A particle in a floor plan of eight rectangles

· A · ·
B C D E
F G H ·

The columns are 3, 1, 4 and 4 wide, and the rows, from the top, 3, 1 and 3 high. Bound the lowest eigenvalue λ of the continuum −∇² in the lettered region, with ψ = 0 on its walls. Then bound the probabilities of some well-occupied rectangles.

Bounds, including those on probabilities, are rounded outwards (lower ones down, upper ones up). Gaps and the probabilities' ranges come from the printed bounds.

Enlarging the region lowers λ, so the enclosing 12×7 box gives λ ≥ π²(1/144 + 1/49) ≥ 0.2699. Rounding it into a disc of the same area 39 also lowers it (Faber–Krahn), so λ ≥ 2.4048²π/39 ≥ 0.4658. Along a wall-to-wall chord of length ℓ, the kinetic energy is at least π²/ℓ² per unit probability. Summed over the axis-parallel chords through a point, 1/ℓ² is 1/144 + 1/49 = 193/7056 in C; 1/64 + 1/49 = 113/3136 in G; 1/144 + 1/16 = 5/72 in B and D; 1/64 + 1/16 = 5/64 in F and H; 1/144 + 1 = 145/144 in E; 1/49 + 1 = 50/49 in A. So λ ≥ 193π²/7056 ≥ 0.2699.

The inscribed 8×4 rectangle BCDFGH gives λ ≤ 5π²/64 ≤ 0.7711. A better trial state mixes the normalized ground states of two rectangles, each extended by zero: u₁ on BCDFGH (8×4, level 0.7711) and u₂ on ACG (1×7, level 10.08). Where they overlap, (∫uᵢuⱼ, ∫∇uᵢ·∇uⱼ) is (0.306, 0.109) for u₁u₂. These are rounded to the safe side, and ψ = 100u₁ + u₂ has ∫ψ² ≥ 10062.2 and ∫|∇ψ|² ≤ 7742.88, so λ ≤ 0.7696.

Hersch's method gives each shared edge its own number p, and adds p∫ψ² over that edge to the energy on one side and −p∫ψ² on the other, which changes nothing in total. Each rectangle then separates into intervals with these Robin coefficients at their ends (∞ at walls), and λ is at least the lowest rectangle's level. The table gives each interval's two coefficients and its ground state, with rounded constants and coordinates measured within the rectangle, and adds up the exact levels, each rounded down.

rectangle | x ends: ground state | y ends: ground state | level ≥
A | (∞, ∞): sin(πx) | (−3.019, ∞): sinh(3.02(3−y)) | 9.8696 − 9.1144 = 0.7552
B | (∞, −0.357): sinh(0.155x) | (−0.727, ∞): sin(0.881(1−y)) | −0.0241 + 0.7756 = 0.7515
C | (0.357, 0.201): cos(0.727x − 0.46) | (−0.651, 3.019): sin(0.473(1−y) + 0.16) | 0.5279 + 0.2235 = 0.7514
D | (−0.201, 3.019): sin(0.142(4−x) + 0.047) | (−0.743, ∞): sin(0.856(1−y)) | 0.0201 + 0.7325 = 0.7526
E | (−3.019, ∞): sinh(3.02(4−x)) | (∞, ∞): sin(πy) | −9.1144 + 9.8696 = 0.7552
F | (∞, −0.166): sin(0.389x) | (∞, 0.727): sin(0.775y) | 0.1514 + 0.6003 = 0.7517
G | (0.166, 0.016): cos(0.417x − 0.38) | (∞, 0.651): sin(0.760y) | 0.1739 + 0.5772 = 0.7511
H | (−0.016, ∞): sin(0.382(4−x)) | (∞, 0.743): sin(0.778y) | 0.1461 + 0.6049 = 0.7510

Hence λ ≥ 0.7510, set by H. Subdividing tightens this. Each row below uses the optimal p on its grid for the lower bound, and Rayleigh–Ritz with piecewise biquadratic functions for the upper one. Graded parts grow as 1:3:5:… from both ends.

parts per side | numbers p | functions | lower | upper | gap/upper | time
1 | 9 | 19 | 0.7513 | 0.7682 | 2.2% | 8 ms
2 equal | 50 | 101 | 0.7527 | 0.7608 | 1.1% | 20 ms
4 equal | 228 | 457 | 0.7552 | 0.7590 | 0.50% | 50 ms
8 equal | 968 | 1937 | 0.7567 | 0.7586 | 0.25% | 0.1 s
8 graded | 968 | 1937 | 0.75764 | 0.75835 | 0.094% | 0.2 s
16 graded | 3984 | 7969 | 0.75809 | 0.75830 | 0.028% | 0.6 s

The certificate's 0.7510 closes 98% of the gap between Faber–Krahn's 0.4658 and the upper bound 0.75830.

Add a potential ±v where the ground state has probability P. As a trial state it gives λ(±v) ≤ λ ± vP, so with λ ≤ 0.75830, Hersch's lower bounds on λ(+v) and λ(−v) confine P.

place | v | λ(+v) ≥ | λ(−v) ≥ | proved range of P | best trial state
H | 0.02 | 0.76671 | 0.74896 | 42.0% to 46.7% | 44.4%
F | 0.05 | 0.76934 | 0.74546 | 22.0% to 25.7% | 23.9%
G | 0.05 | 0.76871 | 0.74693 | 20.8% to 22.8% | 21.8%
D | 0.2 | 0.76685 | 0.74815 | 4.2% to 5.1% | 4.7%